Boundary terms in a cluster bound for the spinless model with two repulsions on the stub chain at n = 1/2

Spinless fermions move on an infinite one-dimensional lattice with sites A, B and C in each cell. Each cell's bonds, with the far end's cell offset in brackets, are of five types:
  α (backbone): A–B, B–A(1), with t = 1, V = 4
  β (stubs): A–C, with t = 1, V = 4
  γ (farther pairs): B–C, B–C(1), with t = 0, V = 2
  δ (farther pairs): A–A(1), with t = 0, V = 2
  ζ (farther pairs): B–B(1), with t = 0, V = 2
Coordination numbers are 5 for A, 6 for B, and 3 for C.

  H = Σ_bonds [−t T_ij + V q_i q_j],

with T_ij = c†_i c_j + h.c. and q_i = n_i − ½. There are n = 1/2 fermions per site, or 3/2 per cell, and e is the ground-state energy per site.

Take the cluster A0 B0 C0 A1 B1 C1, with sites numbered 1 to 6 in that order. Sites are named by position, so B1 is site B of cell 1. Which equalities between the means of equivalent operators raise its lower bound on e most, once the weights of H's own terms are optimized?

Bounds are rounded outwards (lower ones down, upper ones up). Gaps and percentages come from the printed numbers.

Averaging a ground state over the lattice's symmetries keeps its energy and gives equivalent terms equal means. So if a cluster operator h has the same total coefficient, for each type of term, as one cell of H, then 3e = ⟨h⟩, which is at least the lowest level λ of h over all sectors of particle number. Particle–hole symmetry makes a chemical potential unnecessary. A cluster's means refer to the lowest state of h, or to a mixture if there are several. The cluster has the bonds α 12 24 45, β 13 46, γ 23 26 56, δ 14, ζ 25. Equal weights give
  h = −(2/3)(T_12 + T_24 + T_45) − 0.5(T_13 + T_46) + (8/3)(q_1 q_2 + q_2 q_4 + q_4 q_5) + 2(q_1 q_3 + q_1 q_4 + q_2 q_5 + q_4 q_6) + (4/3)(q_2 q_3 + q_2 q_6 + q_5 q_6),
and e ≥ −1.12333. The largest sector has 20 states. Some of the means that should agree are (uncertified)
  T_12 0.513, T_24 0.371, T_45 0.711;
  q_1 q_2 −0.144, q_2 q_4 0.005, q_4 q_5 −0.155;
  T_13 0.685, T_46 0.499;
  q_1 q_3 −0.201, q_4 q_6 −0.104;
  q_2 q_3 0.096, q_2 q_6 −0.119, q_5 q_6 0.011.
The optimized weights round to
  h = −0.54 T_12 − 0.71 T_24 − 0.75 T_45 − 0.04 T_13 − 0.96 T_46 + 0.87 q_1 q_2 + 4.91 q_2 q_4 + 2.22 q_4 q_5 + 0.92 q_1 q_3 + 3.08 q_4 q_6 + 1.21 q_2 q_3 + 2.46 q_2 q_6 + 0.33 q_5 q_6 + 2 q_1 q_4 + 2 q_2 q_5.
With 0, 1, 2, … fermions the lowest levels are about 5.00, −1.91, −3.141, −3.140, −3.141, −1.91, 5.00. The proved minimum gives e ≥ −3.14084/3 ≥ −1.04695. A separate certificate, not shown, has less rounded coefficients, and its own minimum over all particle numbers gives −1.04669.

Upper bounds come from trial states. Uncorrelated sites, filled at random, have energy 0. A Hartree–Fock state in a doubled cell (densities that differ by up to 0.67 on equivalent sites) gives e ≤ −0.97960. A matrix-product state of bond dimension 16 gives e ≤ −1.00166. A gap is the distance from a lower bound to −1.00166, relative to the energy 1.00166 gained over the uncorrelated sites.

If operators F and G are equivalent in the lattice, a multiple of F − G may be added to h, and the best one forces ⟨F⟩ = ⟨G⟩. For the five types of operator whose means disagree most, among simple ones on up to three orbitals, imposing just the most violated relation gives
  T_34 − T_16, with mean 0.095: e ≥ −1.04506;
  q_1 T_36 − q_4 T_36, with mean 0.038: e ≥ −1.04592;
  q_6 T_23 − q_3 T_26, with mean 0.026: e ≥ −1.04645;
  q_1 T_26 − q_4 T_23, with mean 0.026: e ≥ −1.04643;
  q_6 T_14 − q_3 T_14, with mean 0.010: e ≥ −1.04659.
Each step below makes such trials and keeps the best, reoptimizing all coefficients. An arrow is a translation, and ~ another symmetry.
step | F | G | their sites | ⟨F⟩, ⟨G⟩ before | both after | lower bound | its rise as a share of the starting gap
1 | T_34 | T_16 | C0 A1 ~ A0 C1 | −0.032, −0.127 | −0.069 | −1.04506 | 3.6%
2 | q_3 T_14 | q_6 T_14 | C0 A0 A1 ~ C1 A0 A1 | 0.039, 0.026 | 0.029 | −1.04474 | 0.7%
3 | q_4 T_23 | q_1 T_26 | A1 B0 C0 ~ A0 B0 C1 | 0.029, 0.001 | 0.019 | −1.04388 | 1.9%
4 | q_1 T_23 | q_4 T_56 | A0 B0 C0 → A1 B1 C1 | −0.132, −0.146 | −0.142 | −1.04365 | 0.5%
5 | q_4 T_26 | q_1 T_23 | A1 B0 C1 ~ A0 B0 C0 | −0.138, −0.142 | −0.139 | −1.04358 | 0.2%
6 | q_1 q_6 | q_3 q_4 | A0 C1 ~ C0 A1 | 0.073, 0.068 | 0.070 | −1.04347 | 0.2%
7 | q_6 T_23 | q_3 T_26 | C1 B0 C0 ~ C0 B0 C1 | 0.023, 0.017 | 0.019 | −1.04334 | 0.3%

Optimizing the weights of H's terms imposes 8 relations and gives −1.04669. Whole families add to that:
family | more relations | lower bound | share of that gap closed
+ q_k T_ij | 7 | −1.04457 | 4.7%
+ T_ij | 1 | −1.04506 | 3.6%
+ the families on up to two orbitals together | 2 | −1.04474 | 4.3%
+ the families on up to three orbitals together | 9 | −1.04328 | 7.6%
The single families' largest mismatches at the optimized weights are q_1 T_36 0.050 against q_4 T_36 0.012; T_34 −0.032 against T_16 −0.127.
The family q_i q_j, with one relation, gains next to nothing alone and has no row. The last row took <0.1 s from a warm start, and the seven chosen relations reach 98% of its gain over their starting point.

The gap 0.04162 of the best bound splits among the terms of H by the difference of their uncertified means:
term | coefficient per site | mean in the bound | in the best trial state | part of the gap
T_ij on α bonds | −2/3 | 0.4505 | 0.3967 | 0.0359
q_i q_j on α bonds | 8/3 | −0.0566 | −0.0503 | 0.0168
T_ij on β bonds | −1/3 | 0.6818 | 0.7648 | −0.0277
q_i q_j on β bonds | 4/3 | −0.1556 | −0.1681 | −0.0167
q_i q_j on γ bonds | 4/3 | −0.0291 | −0.0229 | 0.0083
q_i q_j on δ bonds | 2/3 | −0.0629 | −0.0315 | 0.0209
q_i q_j on ζ bonds | 2/3 | −0.1147 | −0.1086 | 0.0041

Result: −1.04328 ≤ e ≤ −1.00166, a gap of 4.2%. The lower bound comes from adding the families on up to three orbitals together, by a separate certificate that is not shown. The best mean-field energy found, −0.97960, is too high by 0.02206 to 0.06368.